Three lower bounds compared for a sum of exponentials

A particle in three dimensions has H = −∇² + V with V = −12e^(−2r) − 6e^(−3r) (ħ²/2m = 1). E₀ is its lowest energy. Bound E₀ by a solvable potential, by a factorization and by Temple's inequality.

Bounds are rounded outwards (lower ones down, upper ones up), and energy variances are rounded up. Gaps, percentages and ratios of misses come from the rounded numbers as printed.

The ground state has no node, so work among s states. On u = rψ, with u(0) = 0, H acts as −u″ + Vu. Put z = 1 − e^(−r) ∈ (0, 1), so that z′ = 1 − z and V = −18 + 42z − 30z² + 6z³.

The Hulthén potential V₀ = −7/(2z) has levels eₙ = −(7/2 + (n + 1)²)²/(2n + 2)² while (n + 1)² < 7/2, and a continuum from −7/2. Since
  z(V − V₀ − 28/9) = 7/2 − 190z/9 + 42z² − 30z³ + 6z⁴ = (z − 5/12)²[(1 − z)(19 − 6z) + 9/8] + 7/1152 ≥ 0
min–max gives E₀ ≥ −81/16 + 28/9 = −281/144.

For real W(r), integrating ‖u′ + Wu‖² by parts gives H = A†A + U, with A = d/dr + W and U = V + W′ − W² (it is enough to treat u that vanish near r = 0). As A†A ≥ 0, E₀ ≥ inf U, and a number lies under U if the difference can be written with no negative term. With W = a/z + bz + kz², U = −(a² + a)/z² + a/z − 2ab + b − 18 + (−2ak − b + 2k + 42)z − (b² + 2k + 30)z² + (6 − 2bk)z³ − k²z⁴, and inf U is largest near a = −0.866, b = 5.78 and k = −4.15. For W = −7/(8z) + 47z/8 − 17z²/4,
  W′ = 7/(8z²) − 7/(8z) + 47/8 − 115z/8 + 17z²/2 and W² = 49/(64z²) − 329/32 + 119z/16 + 2209z²/64 − 799z³/16 + 289z⁴/16
  U = 7/(64z²) − 7/(8z) − 59/32 + 323z/16 − 3585z²/64 + 895z³/16 − 289z⁴/16
  z²(U + 34/25) = 7/64 − 7z/8 − 387z²/800 + 323z³/16 − 3585z⁴/64 + 895z⁵/16 − 289z⁶/16 = (z − 1/5)²[(z − 7/10)²[z(937/40 − 289z/16) + 1431/1520] + (3721/760)(z − 389/610)²] + (1/16)(z − 2/5)² + (4/3125 − 17z/25000) ≥ 0
so E₀ ≥ −34/25 = −1.36.

Let E₁ be the bottom of the rest of the spectrum in this sector. The Hulthén potential V₀ = −4/z has levels eₙ = −(4 + (n + 1)²)²/(2n + 2)² while (n + 1)² < 4, and a continuum from −4. Since
  z(V − V₀ − 4) = 4 − 22z + 42z² − 30z³ + 6z⁴ = (1 − z)[(z − 1/3)²(11 − 6z) + 9(z − 5/9)²] ≥ 0
min–max gives E₁ ≥ −4 + 4 = 0. If E₁ ≥ ρ, then (H − E₀)(H − ρ) ≥ 0, so a state of mean energy η < ρ and variance σ² gives Temple's bounds η − σ²/(ρ − η) ≤ E₀ ≤ η.

For u = (1 + 2z)φ with φ = z e^(−3r/2), (H + 1)u = (3/4 − 33z/2 + 54z² − 54z³ + 12z⁴)φ. Averaging over the normalized φ², ⟨zⁿ⁺¹⟩/⟨zⁿ⟩ = (n + 3)/(n + 6), so ⟨z⟩ = 1/2, ⟨z²⟩ = 2/7, ⟨z³⟩ = 5/28, ⟨z⁴⟩ = 5/42, ⟨z⁵⟩ = 1/12, ⟨z⁶⟩ = 2/33, ⟨z⁷⟩ = 1/22 and ⟨z⁸⟩ = 5/143. Then
  ‖u‖² = ⟨1 + 4z + 4z²⟩ = 1 + 2 + 8/7 = 29/7
  (u, (H + 1)u) = ⟨3/4 − 15z + 21z² + 54z³ − 96z⁴ + 24z⁵⟩ = 3/4 − 15/2 + 6 + 135/14 − 80/7 + 2 = −15/28
  ‖(H + 1)u‖² = ⟨9/16 − 99z/4 + 1413z²/4 − 1863z³ + 4716z⁴ − 6228z⁵ + 4212z⁶ − 1296z⁷ + 144z⁸⟩ = 9/16 − 99/8 + 1413/14 − 9315/28 + 3930/7 − 519 + 2808/11 − 648/11 + 720/143 = 4239/16016
so η = −1 + (−15/28)/(29/7) = −131/116 and σ² = (4239/16016)/(29/7) − (15/116)² < 0.0472. Thus E₀ ≥ −131/116 − 0.0472/(131/116) > −1.172.

So −1.172 ≤ E₀ ≤ −1.129, a gap of 3.8% of the binding energy. Numerically (uncertified) E₀ ≈ −1.1380. On the same scale the lower bounds −1.952, −1.360 and −1.172 miss it by 72%, 20% and 3.0%, and the upper by 0.79%. Here Temple's inequality comes 0.222/0.034 ≈ 6.5 times closer than the factorization.